# A lower bound on the energy of every unrestricted Hartree–Fock determinant with a given spin projection: 5 electrons in 4 orbitals of the ketenyl radical with its C2–O bond stretched to 1.70 Å

The ketenyl radical (C₂HO, SMILES [CH]=C=O, with its heavy atoms numbered from the left), with its C2–O bond stretched from 1.18 to 1.70 Å. We keep 5 electrons in 4 localized ROHF/cc-pVDZ orbitals of the doublet, and freeze the other 16. Filled in the mean field: 1 = s(O), 2 = σ(C2–O). Half filled: 3 = p(O). Empty: 4 = σ*(C2–O).

H = Σ h_pq E_pq + ½ Σ (pq|rs) (E_pq E_rs − δ_qr E_ps), where E_pq = a†_p↑ a_q↑ + a†_p↓ a_q↓. It is defined by these rounded integrals, in millihartree, with h_pq = h_qp and (pq|rs) = (qp|rs) = (rs|pq). Any others are zero.
h11 = −3736, h22 = −3019, h33 = −3161, h44 = −2438, h12 = −318, h14 = 59, h24 = 586
(11|11) = 840, (11|22) = 544, (11|33) = 766, (11|44) = 555, (22|22) = 665, (22|33) = 566, (22|44) = 634, (33|33) = 801, (33|44) = 561, (44|44) = 646
(12|12) = 52, (13|13) = 147, (14|14) = 68, (23|23) = 31, (24|24) = 199, (34|34) = 26
(11|12) = −20, (11|14) = 50, (11|24) = −208, (22|12) = 60, (22|14) = −65, (22|24) = −46, (33|12) = 31, (33|14) = −11, (33|24) = −194, (44|12) = 37, (44|14) = −50, (44|24) = −30
(12|14) = −56, (12|24) = −21, (13|23) = 30, (13|34) = −21, (14|24) = −7, (23|34) = −26

Proved bounds are rounded outwards, and the gaps between them come from the printed numbers. Means, estimates and other approximate numbers below are rounded one at a time, so a list of them can miss its exact total in the last digit, and one that shows as zero may just be small.

Let E be the lowest energy of any single determinant with three up and two down electrons, whose orbitals are real combinations of these and may differ between the spins. A self-consistent field calculation finds only a stationary point. The aim is to prove how far below it the global minimum can be.

## The energy as a quadratic polynomial

A determinant is described by a density matrix γ for each spin, which is symmetric, has γ² = γ, and has the number of electrons as its trace. The mean-field determinant |22↑0⟩ has the energy −10608. If δ↑ and δ↓ are the changes in γ from it, and δ is their sum, the energy changes by exactly
Σ_σ tr F_σ δ_σ + ½ Σ (pq|rs) δ_pq δ_rs − ½ Σ_σ Σ (pr|qs) δ_σpq δ_σrs.
Its Fock matrix F_σpq = h_pq + Σ (pq|rs)(γ↑ + γ↓)_rs − Σ (pr|qs) γ_σrs is
for spin up: F11 = −1241, F22 = −783, F33 = −675, F44 = 208, F12 = −277, F14 = 10, F24 = 12
for spin down: F11 = −1094, F22 = −752, F33 = 126, F44 = 234, F12 = −247, F14 = −11, F24 = −14
The exchange term makes this polynomial non-convex. But we may add Σ_σ tr Λ_σ (γ_σ² − γ_σ) for any symmetric matrices Λ, as that is zero for every determinant. It adds tr Λ δ² to the quadratic part. If that makes it positive definite, completing the square gives a lower bound. We settle for the first such bound that comes within 2 millihartree of our upper bound, if one does.

## The natural multipliers

To cancel the linear terms among the filled orbitals and among the empty ones, take Λ = γ (μ − F) γ + (1 − γ)(F − μ)(1 − γ), where μ is free because the trace of δ_σ is zero. That leaves only the elements of F between filled and empty orbitals, which vanish at a stationary point. Choose μ to make the quadratic part as positive as possible:
for spin up, μ = −16: Λ11 = 1225, Λ22 = 767, Λ33 = 659, Λ44 = 224, Λ12 = 277
for spin down, μ = −277: Λ11 = 817, Λ22 = 475, Λ33 = 403, Λ44 = 511, Λ12 = 247

Two kinds of change are most likely to make the quadratic part negative, because they move the two spins oppositely and so cost no Coulomb energy. Let Δ = F_aa − F_ii, averaged over the spins that move. Rotating a filled orbital i towards an empty one a, with δ↑_ia = −δ↓_ia = x, gives 2x² (Δ − (ii|aa) − (ia|ia)). Moving occupation, with δ↑_aa = −δ↑_ii = −δ↓_aa = δ↓_ii = x, gives 2x² (Δ − ½ (ii|ii) − ½ (aa|aa) + (ia|ia)). When only one spin can move, either kind gives x² (Δ − (ii|aa) + (ia|ia)).

| i → a | Δ | bracket for rotating | bracket for moving occupation |
| --- | --- | --- | --- |
| 1 → 3, down only | 1220 | 601 | 601 |
| 1 → 4 | 1388.5 | 765.5 | 713.5 |
| 2 → 3, down only | 878 | 343 | 343 |
| 2 → 4 | 988.5 | 155.5 | 532 |
| 3 → 4, up only | 883 | 348 | 348 |

An exact Cholesky factorization shows that the quadratic part is positive definite on traceless δ↑ and δ↓. Its lowest eigenvalue, for tr δ↑² + tr δ↓² = 1, is about 33. Completing the square on the linear terms that remain puts the polynomial's minimum at most 2.7 below −10608, so E ≥ −10610.7.

## A lower determinant

Going downhill numerically from 40 random starts, and keeping the lowest result, leads to these orbitals, as unnormalized combinations of orbitals 1 to 4:
for spin up: (1, 0, 0, 0.02), (0, 1, 0, −0.1) and (0, 0, 1, 0)
for spin down: (1, 0, 0, −0.02) and (0, 1, 0, 0.1)
Its occupations are about (2.00, 1.98, 1.00, 0.02), and its mean of S² is about 0.79. Evaluating its energy exactly gives E ≤ −10610.3, which is about 2.3 below the mean field.

## What correlation adds

Let E′ be the lowest energy of any state of 5 electrons.

H is small enough to diagonalize numerically, so we use the ground state and its energy to choose a short trial state, allowing up to six configurations and 20 determinants in all. For an upper bound, mix these configurations, where |22↑0⟩ means a†_1↑ a†_1↓ a†_2↑ a†_2↓ a†_3↑ acting on the vacuum, and so on:
φ1 = |22↑0⟩
φ2 = |20↑2⟩
φ3 = |↑↓↑2⟩ − |↓↑↑2⟩
φ4 = |2↑↑↓⟩ − 2|2↑↓↑⟩ + |2↓↑↑⟩
The determinant |22↑0⟩ has the energy −2·3736 − 2·3019 − 3161 + 840 + 665 + 4·544 + 2·766 + 2·566 − 2·52 − 147 − 31 = −10608. By the Slater–Condon rules, the lower triangle of ⟨φi|H + 10608|φj⟩ is
φ1: 0
φ2: 199, 1150
φ3: 14, −482, 3016
φ4: 78, −78, 63, 2469
Take ψ′ = 50 φ1 − 9 φ2 − 2 φ3 − 2 φ4. Then ⟨ψ′|H + 10608|ψ′⟩ = −102066 and ⟨ψ′|ψ′⟩ = 2613, so E′ ≤ −10608 − 102066/2613 ≤ −10647.0.

So no such determinant comes within 36.3 of the true energy.

## Result

So −10610.7 ≤ E ≤ −10610.3 is proved for this Hamiltonian. No such determinant is more than 0.4 below the one that was found.

# The same method for 5 electrons in 4 orbitals of the ketenyl radical with its C2–O bond stretched to 2.50 Å

The ketenyl radical (C₂HO, SMILES [CH]=C=O, with its heavy atoms numbered from the left), with its C2–O bond stretched from 1.18 to 2.50 Å. We keep 5 electrons in 4 localized ROHF/cc-pVDZ orbitals of the doublet, and freeze the other 16. Filled in the mean field: 1 = s(O), 2 = σ(C2–O). Half filled: 3 = p(O). Empty: 4 = σ*(C2–O).

H = Σ h_pq E_pq + ½ Σ (pq|rs) (E_pq E_rs − δ_qr E_ps), where E_pq = a†_p↑ a_q↑ + a†_p↓ a_q↓. It is defined by these rounded integrals, in millihartree, with h_pq = h_qp and (pq|rs) = (qp|rs) = (rs|pq). Any others are zero.
h11 = −3681, h22 = −2313, h33 = −3049, h44 = −2303, h12 = −99, h14 = 48, h24 = 668
(11|11) = 810, (11|22) = 478, (11|33) = 791, (11|44) = 527, (22|22) = 479, (22|33) = 465, (22|44) = 497, (33|33) = 839, (33|44) = 511, (44|44) = 538
(12|12) = 66, (13|13) = 161, (14|14) = 83, (23|23) = 18, (24|24) = 220, (34|34) = 23
(11|12) = −14, (11|14) = 16, (11|24) = −250, (22|12) = 26, (22|14) = −30, (22|24) = −18, (33|12) = 3, (33|14) = −5, (33|24) = −234, (44|12) = 16, (44|14) = −24, (44|24) = −32
(12|14) = −73, (12|24) = 2, (13|23) = 6, (13|34) = −8, (14|24) = −8, (23|34) = −20

Let E be the lowest energy of any single determinant with three up and two down electrons, whose orbitals are real combinations of these and may differ between the spins.

## The energy as a quadratic polynomial

The mean-field determinant |22↑0⟩ has the energy −9635.
Its Fock matrix F_σpq = h_pq + Σ (pq|rs)(γ↑ + γ↓)_rs − Σ (pr|qs) γ_σrs is
for spin up: F11 = −1351, F22 = −497, F33 = −716, F44 = −70, F12 = −90, F14 = 5, F24 = 9
for spin down: F11 = −1190, F22 = −479, F33 = 123, F44 = −47, F12 = −84, F14 = −3, F24 = −11

## The natural multipliers

Choose μ to make the quadratic part as positive as possible:
for spin up, μ = 134: Λ11 = 1485, Λ22 = 631, Λ33 = 850, Λ44 = −204, Λ12 = 90
for spin down, μ = −191: Λ11 = 999, Λ22 = 288, Λ33 = 314, Λ44 = 144, Λ12 = 84

| i → a | Δ | bracket for rotating | bracket for moving occupation |
| --- | --- | --- | --- |
| 1 → 3, down only | 1313 | 683 | 683 |
| 1 → 4 | 1212 | 602 | 621 |
| 2 → 3, down only | 602 | 155 | 155 |
| 2 → 4 | 429.5 | −287.5 | 141 |
| 3 → 4, up only | 646 | 158 | 158 |

Here the quadratic part isn't positive. Its lowest eigenvalue, for tr δ↑² + tr δ↓² = 1, is about −149. For example, with the nonzero elements
δ↑11 = 1, δ↑22 = 1, δ↑33 = 1, δ↑44 = −3
it is −1008. Either there is a lower determinant, or these multipliers are too weak to show that there isn't.

## A lower determinant

Going downhill numerically from 40 random starts, and keeping the lowest result, leads to these orbitals, as unnormalized combinations of orbitals 1 to 4:
for spin up: (1, 0, 0, 0.05), (0, 1, 0, −0.72) and (0, 0, 1, 0)
for spin down: (1, 0, 0, −0.08) and (0, 1, 0, 0.69)
Its occupations are about (1.99, 1.34, 1.00, 0.67), and its mean of S² is about 1.64. Evaluating its energy exactly gives E ≤ −9749.7, which is about 114.7 below the mean field.

Its Fock matrix, which the working uses unrounded, has these elements, apart from any that round to zero:
for spin up: F11 = −1393, F22 = −411, F33 = −703, F44 = −177, F12 = −89, F14 = −3, F24 = 343
for spin down: F11 = −1089, F22 = −365, F33 = 172, F44 = −93, F12 = −93, F14 = 38, F24 = −350

Use the same rule for Λ, about this determinant. Choose μ to make the quadratic part as positive as possible, and round:
for spin up, μ = −293: Λ11 = 1101, Λ22 = 366, Λ33 = 410, Λ44 = 361, Λ12 = 75, Λ14 = −17, Λ24 = 2
for spin down, μ = −235: Λ11 = 858, Λ22 = 379, Λ33 = 407, Λ44 = 379, Λ12 = 63, Λ14 = 6, Λ24 = −11

An exact Cholesky factorization shows that the quadratic part is positive definite on traceless δ↑ and δ↓. Its lowest eigenvalue, for tr δ↑² + tr δ↓² = 1, is about 5.9. Completing the square on the linear terms that remain puts the polynomial's minimum at most 0.1 below −9749.7, so E ≥ −9749.8.

## What correlation adds

Let E′ be the lowest energy of any state of 5 electrons.

H is small enough to diagonalize numerically, so we use the ground state and its energy to choose a short trial state, allowing up to six configurations and 20 determinants in all. For an upper bound, mix these configurations, where |22↑0⟩ means a†_1↑ a†_1↓ a†_2↑ a†_2↓ a†_3↑ acting on the vacuum, and so on:
φ1 = |22↑0⟩
φ2 = |20↑2⟩
φ3 = |2↑↑↓⟩ − 2|2↑↓↑⟩ + |2↓↑↑⟩
φ4 = |↑↓↑2⟩ − |↓↑↑2⟩
φ5 = |02↑2⟩
The determinant |22↑0⟩ has the energy −2·3681 − 2·2313 − 3049 + 810 + 479 + 4·478 + 2·791 + 2·465 − 2·66 − 161 − 18 = −9635. By the Slater–Condon rules, the lower triangle of ⟨φi|H + 9635|φj⟩ is
φ1: 0
φ2: 220, 328
φ3: 60, −60, −159
φ4: 16, −146, 24, 1957
φ5: 83, 66, 0, −66, 1830
Take ψ′ = 50 φ1 − 26 φ2 − 8 φ3 − 2 φ4 − φ5. Then ⟨ψ′|H + 9635|ψ′⟩ = −446498 and ⟨ψ′|ψ′⟩ = 3569, so E′ ≤ −9635 − 446498/3569 ≤ −9760.1.

So no such determinant comes within 10.3 of the true energy.

## Result

So −9749.8 ≤ E ≤ −9749.7 is proved for this Hamiltonian. No such determinant is more than 0.1 below the one that was found.

# The same method for 5 electrons in 4 orbitals of the ketenyl radical with its C2–O bond stretched to 3.05 Å

The ketenyl radical (C₂HO, SMILES [CH]=C=O, with its heavy atoms numbered from the left), with its C2–O bond stretched from 1.18 to 3.05 Å. We keep 5 electrons in 4 localized ROHF/cc-pVDZ orbitals of the doublet, and freeze the other 16. Filled in the mean field: 1 = s(O), 2 = σ(C2–O). Half filled: 3 = p(O). Empty: 4 = σ*(C2–O).

H = Σ h_pq E_pq + ½ Σ (pq|rs) (E_pq E_rs − δ_qr E_ps), where E_pq = a†_p↑ a_q↑ + a†_p↓ a_q↓. It is defined by these rounded integrals, in millihartree, with h_pq = h_qp and (pq|rs) = (qp|rs) = (rs|pq). Any others are zero.
h11 = −3631, h22 = −2114, h33 = −2995, h44 = −2201, h12 = −43, h14 = 34, h24 = 722
(11|11) = 806, (11|22) = 447, (11|33) = 792, (11|44) = 503, (22|22) = 435, (22|33) = 432, (22|44) = 458, (33|33) = 841, (33|44) = 485, (44|44) = 495
(12|12) = 66, (13|13) = 161, (14|14) = 83, (23|23) = 17, (24|24) = 237, (34|34) = 22
(11|12) = −10, (11|14) = 8, (11|24) = −269, (22|12) = 15, (22|14) = −18, (22|24) = −13, (33|12) = −1, (33|14) = −3, (33|24) = −253, (44|12) = 10, (44|14) = −14, (44|24) = −35
(12|14) = −74, (12|24) = 4, (13|23) = 2, (13|34) = −4, (14|24) = −6, (23|34) = −19

Let E be the lowest energy of any single determinant with three up and two down electrons, whose orbitals are real combinations of these and may differ between the spins.

## The energy as a quadratic polynomial

The mean-field determinant |22↑0⟩ has the energy −9318.
Its Fock matrix F_σpq = h_pq + Σ (pq|rs)(γ↑ + γ↓)_rs − Σ (pr|qs) γ_σrs is
for spin up: F11 = −1366, F22 = −436, F33 = −725, F44 = −136, F12 = −41, F14 = 3, F24 = 11
for spin down: F11 = −1205, F22 = −419, F33 = 116, F44 = −114, F12 = −39, F14 = −1, F24 = −8

## The natural multipliers

Choose μ to make the quadratic part as positive as possible:
for spin up, μ = 28: Λ11 = 1394, Λ22 = 464, Λ33 = 753, Λ44 = −164, Λ12 = 41
for spin down, μ = −204: Λ11 = 1001, Λ22 = 215, Λ33 = 320, Λ44 = 90, Λ12 = 39

| i → a | Δ | bracket for rotating | bracket for moving occupation |
| --- | --- | --- | --- |
| 1 → 3, down only | 1321 | 690 | 690 |
| 1 → 4 | 1160.5 | 574.5 | 593 |
| 2 → 3, down only | 535 | 120 | 120 |
| 2 → 4 | 302.5 | −392.5 | 74.5 |
| 3 → 4, up only | 589 | 126 | 126 |

Here the quadratic part isn't positive. Its lowest eigenvalue, for tr δ↑² + tr δ↓² = 1, is about −199. For example, with the nonzero elements
δ↑11 = 1, δ↑22 = 1, δ↑33 = 1, δ↑44 = −3
it is −750. Either there is a lower determinant, or these multipliers are too weak to show that there isn't.

## A lower determinant

Going downhill numerically from 40 random starts, and keeping the lowest result, leads to these orbitals, as unnormalized combinations of orbitals 1 to 4:
for spin up: (1, 0, 0, 0.02), (0, 1, 0, −0.88) and (0, 0, 1, 0)
for spin down: (1, 0, 0, −0.05) and (0, 1, 0, 0.8)
Its occupations are about (2.00, 1.17, 1.00, 0.83), and its mean of S² is about 1.72. Evaluating its energy exactly gives E ≤ −9498.3, which is about 180.3 below the mean field.

Its Fock matrix, which the working uses unrounded, has these elements, apart from any that round to zero:
for spin up: F11 = −1397, F22 = −342, F33 = −698, F44 = −251, F12 = −37, F14 = 5, F24 = 344
for spin down: F11 = −1088, F22 = −309, F33 = 180, F44 = −149, F12 = −44, F14 = 25, F24 = −359

Use the same rule for Λ, about this determinant. Choose μ to make the quadratic part as positive as possible, and round:
for spin up, μ = −289: Λ11 = 1108, Λ22 = 348, Λ33 = 409, Λ44 = 346, Λ12 = 31, Λ14 = −12, Λ24 = −7
for spin down, μ = −229: Λ11 = 860, Λ22 = 369, Λ33 = 409, Λ44 = 369, Λ12 = 26, Λ14 = −4, Λ24 = −1

An exact Cholesky factorization shows that the quadratic part is positive definite on traceless δ↑ and δ↓. Its lowest eigenvalue, for tr δ↑² + tr δ↓² = 1, is about 5.8. Completing the square on the linear terms that remain puts the polynomial's minimum at most 0.1 below −9498.3, so E ≥ −9498.4.

## What correlation adds

Let E′ be the lowest energy of any state of 5 electrons.

H is small enough to diagonalize numerically, so we use the ground state and its energy to choose a short trial state, allowing up to six configurations and 20 determinants in all. For an upper bound, mix these configurations, where |22↑0⟩ means a†_1↑ a†_1↓ a†_2↑ a†_2↓ a†_3↑ acting on the vacuum, and so on:
φ1 = |22↑0⟩
φ2 = |20↑2⟩
φ3 = |2↑↑↓⟩ − 2|2↑↓↑⟩ + |2↓↑↑⟩
φ4 = |↑↑↓2⟩ − 2|↑↓↑2⟩ + |↓↑↑2⟩
φ5 = |02↑2⟩
φ6 = |↑2↑↓⟩ − |↑2↓↑⟩
The determinant |22↑0⟩ has the energy −2·3631 − 2·2114 − 2995 + 806 + 435 + 4·447 + 2·792 + 2·432 − 2·66 − 161 − 17 = −9318. By the Slater–Condon rules, the lower triangle of ⟨φi|H + 9318|φj⟩ is
φ1: 0
φ2: 237, 177
φ3: 57, −57, −699
φ4: −18, 84, 21, 4635
φ5: 83, 66, 0, 15, 1776
φ6: 5, 4, 93, −792, 15, 1464
Take ψ′ = 50 φ1 − 35 φ2 − 13 φ3 + φ4 − φ5 + φ6. Then ⟨ψ′|H + 9318|ψ′⟩ = −864649 and ⟨ψ′|ψ′⟩ = 4748, so E′ ≤ −9318 − 864649/4748 ≤ −9500.1.

So no such determinant comes within 1.7 of the true energy.

## Result

So −9498.4 ≤ E ≤ −9498.3 is proved for this Hamiltonian. No such determinant is more than 0.1 below the one that was found.

# The same method for one C–C π bond and three empty orbitals of lithium acetylide with its C2–C3 bond stretched to 1.40 Å

Lithium acetylide (C₂HLi, SMILES [Li]C#C, with its heavy atoms numbered from the left), with its C2–C3 bond stretched from 1.21 to 1.40 Å. It lies along z. We keep 2 electrons in 5 localized RHF/cc-pVDZ orbitals, and freeze the other 14. Filled in the mean field: 1 = πx(C2–C3). Empty: 2 = sp(Li), 3 = πx*(C2–C3), 4 = px(Li), 5 = py(Li).

H = Σ h_pq E_pq + ½ Σ (pq|rs) (E_pq E_rs − δ_qr E_ps), where E_pq = a†_p↑ a_q↑ + a†_p↓ a_q↓. It is defined by these rounded integrals, in units of 5 millihartree, with h_pq = h_qp and (pq|rs) = (qp|rs) = (rs|pq). Any others are zero.
h11 = −142, h22 = −51, h33 = −90, h44 = −49, h55 = −50, h13 = 1, h14 = 10, h34 = −10
(11|11) = 84, (11|22) = 27, (11|33) = 89, (11|44) = 35, (11|55) = 34, (22|22) = 54, (22|33) = 27, (22|44) = 41, (22|55) = 41, (33|33) = 100, (33|44) = 36, (33|55) = 36, (44|44) = 42, (44|55) = 38, (55|55) = 42
(13|13) = 26, (14|14) = 3, (24|24) = 6, (25|25) = 6, (34|34) = 2, (45|45) = 2
(11|13) = −1, (11|14) = −10, (11|34) = 1, (22|13) = 4, (22|14) = 2, (22|34) = −1, (33|13) = 3, (33|14) = −12, (33|34) = −1, (44|13) = 5, (44|14) = 1, (44|34) = −1, (55|13) = 5, (55|14) = 1, (55|34) = −1
(12|24) = 1, (13|14) = 1, (13|34) = −6

Let E be the lowest energy of any single determinant with one up and one down electron, whose orbitals are real combinations of these and may differ between the spins.

## The energy as a quadratic polynomial

The mean-field determinant |20000⟩ has the energy −200.
Its Fock matrix F_σpq = h_pq + Σ (pq|rs)(γ↑ + γ↓)_rs − Σ (pr|qs) γ_σrs is
for both spins: F11 = −58, F22 = 3, F33 = 62, F44 = 18, F55 = 18, F34 = −9

## The natural multipliers

Choose μ to make the quadratic part as positive as possible:
for both spins, μ = −20: Λ11 = 38, Λ22 = 23, Λ33 = 82, Λ44 = 38, Λ55 = 38, Λ34 = −9

| i → a | Δ | bracket for rotating | bracket for moving occupation |
| --- | --- | --- | --- |
| 1 → 2 | 61 | 34 | −8 |
| 1 → 3 | 120 | 5 | 54 |
| 1 → 4 | 76 | 38 | 16 |
| 1 → 5 | 76 | 42 | 13 |

Here the quadratic part isn't positive. Its lowest eigenvalue, for tr δ↑² + tr δ↓² = 1, is about −8.1. For example, with the nonzero elements
δ↑11 = 1, δ↑22 = −1, δ↓11 = −1, δ↓22 = 1
it is −16. Either there is a lower determinant, or these multipliers are too weak to show that there isn't.

Going downhill numerically from 40 random starts finds nothing that is even a millihartree lower.

## Using the limits on the occupations

So far nothing says directly that each occupation lies between 0 and 1. The term (pp|pp) δ↑_pp δ↓_pp can then be negative even for a filled or an empty orbital, by taking one spin's occupation outside that range. But γ↑_pp γ↓_pp and (1 − γ↑_pp)(1 − γ↓_pp) are nonnegative, so we may subtract multiples of them, which cancels part of that term. Tuning for the most positive quadratic part, with a penalty on large multiples, and then rounding, subtract
51(1 − γ↑11)(1 − γ↓11) + 7 γ↑22 γ↓22

With the same rule for Λ about this determinant, the best choice is μ = −31 for both spins.

The quadratic part's lowest eigenvalue is then about −1.1, which isn't enough.

## Tuning all the multipliers

Large enough multipliers always make the quadratic part positive, but they leave a linear term, and completing the square then costs something. Tuning all the multipliers numerically for the best bound, with a safety margin so that the quadratic part stays positive when they are rounded, gives
for both spins: Λ11 = 27.4, Λ22 = 33.6, Λ33 = 92.8, Λ44 = 48.6, Λ55 = 48.6, Λ13 = −2.3, Λ14 = −4.4, Λ34 = −9
and, in place of any earlier ones, the nonnegative products to subtract are 32.3(1 − γ↑11)(1 − γ↓11).

An exact Cholesky factorization shows that the quadratic part is positive definite on traceless δ↑ and δ↓. Its lowest eigenvalue, for tr δ↑² + tr δ↓² = 1, is about 0.26. Completing the square on the linear terms that remain puts the polynomial's minimum at most 0.01 below −200, so E ≥ −200.01.

## What correlation adds

Let E′ be the lowest energy of any state of 2 electrons.

H is small enough to diagonalize numerically, so we use the ground state and its energy to choose a short trial state, allowing up to six configurations and 20 determinants in all. For an upper bound, mix these configurations, where |20000⟩ means a†_1↑ a†_1↓ acting on the vacuum, and so on:
φ1 = |20000⟩
φ2 = |00200⟩
The determinant |20000⟩ has the energy −2·142 + 84 = −200. By the Slater–Condon rules, the lower triangle of ⟨φi|H + 200|φj⟩ is
φ1: 0
φ2: 26, 120
Take ψ′ = 10 φ1 − 2 φ2. Then ⟨ψ′|H + 200|ψ′⟩ = −560 and ⟨ψ′|ψ′⟩ = 104, so E′ ≤ −200 − 560/104 ≤ −205.38.

So no such determinant comes within 5.37 of the true energy.

## Result

So −200.01 ≤ E ≤ −200.00 is proved for this Hamiltonian. No such determinant is more than 0.01 below the mean-field one.

# The same method for 2 electrons in 5 orbitals of lithium acetylide with its C2–C3 bond stretched to 2.35 Å

Lithium acetylide (C₂HLi, SMILES [Li]C#C, with its heavy atoms numbered from the left), with its C2–C3 bond stretched from 1.21 to 2.35 Å. It lies along z. Bond lengths in Å: Li–C2 1.84. We keep 2 electrons in 5 localized RHF/cc-pVDZ orbitals, and freeze the other 14. Filled in the mean field: 1 = πx(Li–C2–C3). Empty: 2 = sp(Li), 3 = πx*(C2–C3), 4 = px(Li), 5 = py(Li).

H = Σ h_pq E_pq + ½ Σ (pq|rs) (E_pq E_rs − δ_qr E_ps), where E_pq = a†_p↑ a_q↑ + a†_p↓ a_q↓. It is defined by these rounded integrals, in units of 5 millihartree, with h_pq = h_qp and (pq|rs) = (qp|rs) = (rs|pq). Any others are zero.
h11 = −114, h22 = −54, h33 = −95, h44 = −51, h55 = −53, h13 = −11, h14 = 13, h34 = 1
(11|11) = 69, (11|22) = 29, (11|33) = 67, (11|44) = 40, (11|55) = 39, (22|22) = 53, (22|33) = 23, (22|44) = 40, (22|55) = 40, (33|33) = 91, (33|44) = 33, (33|55) = 32, (44|44) = 42, (44|55) = 38, (55|55) = 42
(13|13) = 26, (14|14) = 6, (15|15) = 1, (24|24) = 6, (25|25) = 6, (34|34) = 4, (45|45) = 2
(11|13) = 11, (11|14) = −13, (11|34) = −6, (22|13) = 6, (22|14) = 3, (22|34) = −1, (33|13) = −13, (33|14) = −14, (33|34) = 1, (44|13) = 9, (44|34) = −3, (55|13) = 8, (55|14) = −1, (55|34) = −3
(12|24) = 1, (13|14) = −3, (13|34) = −10, (14|34) = 3

Let E be the lowest energy of any single determinant with one up and one down electron, whose orbitals are real combinations of these and may differ between the spins.

## The energy as a quadratic polynomial

The mean-field determinant |20000⟩ has the energy −159.
Its Fock matrix F_σpq = h_pq + Σ (pq|rs)(γ↑ + γ↓)_rs − Σ (pr|qs) γ_σrs is
for both spins: F11 = −45, F22 = 4, F33 = 13, F44 = 23, F55 = 24, F34 = −8

## The natural multipliers

Choose μ to make the quadratic part as positive as possible:
for both spins, μ = −29: Λ11 = 16, Λ22 = 33, Λ33 = 42, Λ44 = 52, Λ55 = 53, Λ34 = −8

| i → a | Δ | bracket for rotating | bracket for moving occupation |
| --- | --- | --- | --- |
| 1 → 2 | 49 | 20 | −12 |
| 1 → 3 | 58 | −35 | 4 |
| 1 → 4 | 68 | 22 | 18.5 |
| 1 → 5 | 69 | 29 | 14.5 |

Here the quadratic part isn't positive. Its lowest eigenvalue, for tr δ↑² + tr δ↓² = 1, is about −27. For example, with the nonzero elements
δ↑13 = 1, δ↓13 = −1
it is −70. Either there is a lower determinant, or these multipliers are too weak to show that there isn't.

## A lower determinant

Going downhill numerically from 40 random starts, and keeping the lowest result, leads to these orbitals, as unnormalized combinations of orbitals 1 to 5:
for spin up: (1, 0, −1.02, −0.19, 0)
for spin down: (1, 0, 0.53, −0.13, 0)
Its occupations are about (1.25, 0.00, 0.72, 0.03, 0.00), and its mean of S² is about 0.91. Evaluating its energy exactly gives E ≤ −171.62, which is about 12.62 below the mean field.

Its Fock matrix, which the working uses unrounded, has these elements, apart from any that round to zero:
for spin up: F11 = −13, F22 = −2.1, F33 = −10.2, F44 = 20.2, F55 = 18.2, F13 = 38, F14 = −4.9, F34 = −18.2
for spin down: F11 = −46.4, F22 = −2.1, F33 = 31.7, F44 = 13.5, F55 = 18, F13 = −56.1, F14 = 6.2, F34 = 10

With the same rule for Λ about this determinant, the best choice is μ = −21 for spin up and μ = −28 for spin down.

The quadratic part's lowest eigenvalue is then about −5.8, which isn't enough.

## Using the limits on the occupations

Tuning for the most positive quadratic part, with a penalty on large multiples, and then rounding, subtract
45(1 − γ↑11)(1 − γ↓11) + 50 γ↑33 γ↓33

With the same rule for Λ about this determinant, the best choice is μ = −19 for spin up and μ = −20 for spin down.

The quadratic part's lowest eigenvalue is then about −3.4, which isn't enough.

## Tuning all the multipliers

Tuning all the multipliers numerically for the best bound, with a safety margin so that the quadratic part stays positive when they are rounded, gives
for spin up: Λ11 = 38.9, Λ22 = 18.9, Λ33 = 71.5, Λ44 = 40.6, Λ55 = 39.4, Λ13 = 2.8, Λ14 = −14.4, Λ34 = −5.9
for spin down: Λ11 = 37, Λ22 = 18.9, Λ33 = 68.6, Λ44 = 40.1, Λ55 = 38.9, Λ13 = 3.4, Λ14 = −13.6, Λ34 = −6.1
and, in place of any earlier ones, the nonnegative products to subtract are 25.9 γ↑22 γ↓22 + 9.9 γ↑44 γ↓44 + 4.5 γ↑55 γ↓55.

An exact Cholesky factorization shows that the quadratic part is positive definite on traceless δ↑ and δ↓. Its lowest eigenvalue, for tr δ↑² + tr δ↓² = 1, is about 0.31. Completing the square on the linear terms that remain puts the polynomial's minimum at most 4.76 below −171.62, so E ≥ −176.38.

That leaves room for a lower determinant, so we try 260 more random starts, but they do no better than the first 40.

## Result

So −176.38 ≤ E ≤ −171.62 is proved for this Hamiltonian. No such determinant is more than 4.76 below the one that was found.

# The same method for 2 electrons in 5 orbitals of lithium acetylide with its C2–C3 bond stretched to 2.85 Å

Lithium acetylide (C₂HLi, SMILES [Li]C#C, with its heavy atoms numbered from the left), with its C2–C3 bond stretched from 1.21 to 2.85 Å. It lies along z. Bond lengths in Å: Li–C2 1.84. We keep 2 electrons in 5 localized RHF/cc-pVDZ orbitals, and freeze the other 14. Filled in the mean field: 1 = πx(Li–C2–C3). Empty: 2 = sp(Li), 3 = πx*(C2–C3), 4 = πx*(Li–C2), 5 = πy*(Li–C2).

H = Σ h_pq E_pq + ½ Σ (pq|rs) (E_pq E_rs − δ_qr E_ps), where E_pq = a†_p↑ a_q↑ + a†_p↓ a_q↓. It is defined by these rounded integrals, in units of 5 millihartree, with h_pq = h_qp and (pq|rs) = (qp|rs) = (rs|pq). Any others are zero.
h11 = −109, h22 = −54, h33 = −88, h44 = −51, h55 = −54, h13 = −13, h14 = 14, h34 = 4
(11|11) = 69, (11|22) = 29, (11|33) = 58, (11|44) = 43, (11|55) = 41, (22|22) = 53, (22|33) = 21, (22|44) = 40, (22|55) = 40, (33|33) = 92, (33|44) = 30, (33|55) = 29, (44|44) = 43, (44|55) = 39, (55|55) = 43
(13|13) = 24, (14|14) = 8, (15|15) = 1, (24|24) = 6, (25|25) = 6, (34|34) = 4, (45|45) = 2
(11|13) = 13, (11|14) = −14, (11|34) = −8, (22|13) = 6, (22|14) = 4, (22|34) = −1, (33|13) = −18, (33|14) = −12, (33|34) = 2, (44|13) = 11, (44|14) = −2, (44|34) = −4, (55|13) = 10, (55|14) = −2, (55|34) = −3
(12|24) = 2, (13|14) = −5, (13|34) = −9, (14|34) = 4

Let E be the lowest energy of any single determinant with one up and one down electron, whose orbitals are real combinations of these and may differ between the spins.

## The energy as a quadratic polynomial

The mean-field determinant |20000⟩ has the energy −149.
Its Fock matrix F_σpq = h_pq + Σ (pq|rs)(γ↑ + γ↓)_rs − Σ (pr|qs) γ_σrs is
for both spins: F11 = −40, F22 = 4, F33 = 4, F44 = 27, F55 = 27, F34 = −7

## The natural multipliers

Choose μ to make the quadratic part as positive as possible:
for both spins, μ = −30: Λ11 = 10, Λ22 = 34, Λ33 = 34, Λ44 = 57, Λ55 = 57, Λ34 = −7

| i → a | Δ | bracket for rotating | bracket for moving occupation |
| --- | --- | --- | --- |
| 1 → 2 | 44 | 15 | −17 |
| 1 → 3 | 44 | −38 | −12.5 |
| 1 → 4 | 67 | 16 | 19 |
| 1 → 5 | 67 | 25 | 12 |

Here the quadratic part isn't positive. Its lowest eigenvalue, for tr δ↑² + tr δ↓² = 1, is about −33. For example, with the nonzero elements
δ↑13 = 1, δ↓13 = −1
it is −76. Either there is a lower determinant, or these multipliers are too weak to show that there isn't.

## A lower determinant

Going downhill numerically from 40 random starts, and keeping the lowest result, leads to these orbitals, as unnormalized combinations of orbitals 1 to 5:
for spin up: (1, 0, −1.38, −0.18, 0)
for spin down: (1, 0, 0.5, −0.21, 0)
Its occupations are about (1.11, 0.00, 0.84, 0.05, 0.00), and its mean of S² is about 0.97. Evaluating its energy exactly gives E ≤ −165.65, which is about 16.65 below the mean field.

Its Fock matrix, which the working uses unrounded, has these elements, apart from any that round to zero:
for spin up: F11 = −5.2, F22 = −4.9, F33 = −22.5, F44 = 21.5, F55 = 16.7, F13 = 31.7, F14 = −8.1, F34 = −15
for spin down: F11 = −51, F22 = −4.6, F33 = 38.6, F44 = 10.3, F55 = 16.2, F13 = −57.2, F14 = 12.7, F34 = 13.3

With the same rule for Λ about this determinant, the best choice is μ = −22 for spin up and μ = −31 for spin down.

The quadratic part's lowest eigenvalue is then about −7.1, which isn't enough.

## Using the limits on the occupations

Tuning for the most positive quadratic part, with a penalty on large multiples, and then rounding, subtract
42(1 − γ↑11)(1 − γ↓11) + 4 γ↑22 γ↓22 + 81 γ↑33 γ↓33

With the same rule for Λ about this determinant, the best choice is μ = −23 for spin up and μ = −20 for spin down.

The quadratic part's lowest eigenvalue is then about −2.7, which isn't enough.

## Tuning all the multipliers

Tuning all the multipliers numerically for the best bound, with a safety margin so that the quadratic part stays positive when they are rounded, gives
for spin up: Λ11 = 36.7, Λ22 = 18.7, Λ33 = 72.3, Λ44 = 44.6, Λ55 = 41.3, Λ13 = 4.7, Λ14 = −13.7, Λ34 = −6.6
for spin down: Λ11 = 38.9, Λ22 = 17.9, Λ33 = 65, Λ44 = 43.5, Λ55 = 40.2, Λ13 = 2.7, Λ14 = −14, Λ34 = −6.5
and, in place of any earlier ones, the nonnegative products to subtract are 27.8 γ↑22 γ↓22 + 6.9 γ↑44 γ↓44.

An exact Cholesky factorization shows that the quadratic part is positive definite on traceless δ↑ and δ↓. Its lowest eigenvalue, for tr δ↑² + tr δ↓² = 1, is about 0.30. Completing the square on the linear terms that remain puts the polynomial's minimum at most 6.73 below −165.65, so E ≥ −172.38.

That leaves room for a lower determinant, so we try 260 more random starts, but they do no better than the first 40.

## Result

So −172.38 ≤ E ≤ −165.65 is proved for this Hamiltonian. No such determinant is more than 6.73 below the one that was found.